Slowest relaxation of a stirred mixture of 2 species

N particles react by
2A ⇌ A + B, k = 2 forward, 1 back
2A ⇌ 2B, k = 4 forward, 1 back
at rates k·nn′/N, or k·n(n − 1)/N for like reactants. Bound the master equation's least nonzero decay rate Δ, over all compositions, as N → ∞.

All bounds are rounded outwards (lower ones down, upper ones up). The percentage width comes from the printed bounds.

Write dp/dt = −Hp/N. Detailed balance holds at A:B = 1:2, so H is similar to a sum of positive terms hᵢⱼ, one for each pair of particles. Two particles: H = [[12,−1,−2], [−4,1,0], [−8,0,2]] on AA,AB,BB. So a pair term has norm at most 13.685.

Upper bounds. The fractions obey a′ = −10a² + ab + 2b², b′ = 10a² − ab − 2b². Near an equilibrium, linear observables are eigenfunctions up to an error of order 1/√N, so each nonzero eigenvalue x of the linearized dynamics is at least Δ. Its matrix is minus the Jacobian. For example, by composition A:B,
1:2 has [[6,−3], [−6,3]], x(x − 9) = 0, so Δ ≤ 9.

Lower bounds. H² sums products of pair terms that coincide (≥ 0), share one particle (T) or are disjoint (R ≥ 0). If T + tR ≥ κH for n particles and some fixed t, averaging over the n-subsets of N particles gives T + tR(n − 3)/(N − 3) ≥ κH(N − 2)/(n − 2). For large N the left side is at most H², so Δ ≥ κ/(n − 2). For n = 3, κ is the least generalized eigenvalue away from the zero mode. On the class of connected states on which H acts:
AAA,AAB,ABB,BBB: H = [[36,−2,−2,0], [−12,14,−2,−6], [−24,−4,4,0], [0,−8,0,6]], T = [[876,−66,−48,12], [−396,102,6,−36], [−576,12,42,0], [96,−48,0,24]], 4κ³ − 129κ² + 801κ − 1188 = 0, κ = 2.226
So Δ ≥ 2.22.
For n = 4, t = 1, κ is the least generalized eigenvalue away from the zero mode. On the class of connected states on which H acts:
AAAA,AAAB,AABB,ABBB,BBBB: H = [[72,−3,−2,0,0], [−24,39,−4,−6,0], [−48,−12,18,−3,−12], [0,−24,−4,9,0], [0,0,−8,0,12]], T + R = [[4368,−270,−140,24,24], [−2160,1278,−112,−192,48], [−3360,−336,372,6,−192], [768,−768,8,162,0], [384,96,−128,0,120]], 11κ⁴ − 1208κ³ + 39288κ² − 432288κ + 1412208 = 0, κ = 5.837
So Δ ≥ 2.91.

Lower bounds on Δ as n grows. Knabe's version uses only the n-particle gap ε and the pair term's norm, and the other columns are κ/(n − 2):
n | largest matrix | gap ε of H ≥ | Knabe (ε − 13.685)/(n − 2) | t = 0 | t = 1 | t = 100 | seconds
3 | 4 | 3.766 | none | 2.22 | 2.22 | 2.22 | 0.01
4 | 5 | 7.437 | none | 2.29 | 2.91 | 8.84 | 0.01
5 | 6 | 12.35 | none | 2.34 | 3.58 | 8.947 | 0.01
7 | 8 | 25.94 | 2.451 | 2.39 | 4.88 | 8.978 | 0.01
10 | 11 | 55.64 | 5.24 | 2.42 | 6.77 | 8.988 | 0.01
15 | 16 | 121.1 | 8.26 | 2.44 | 8.33 | 8.9931 | 0.01
25 | 26 | 211.5 | 8.60 | 2.46 | 8.63 | 8.9963 | 0.02

So 8.9963 ≤ Δ ≤ 9, a width of 0.041% of the upper bound. A worst state (uncertified) at n = 25, t = 100 has mean composition 35:65%, against 33:67% for the best equilibrium above.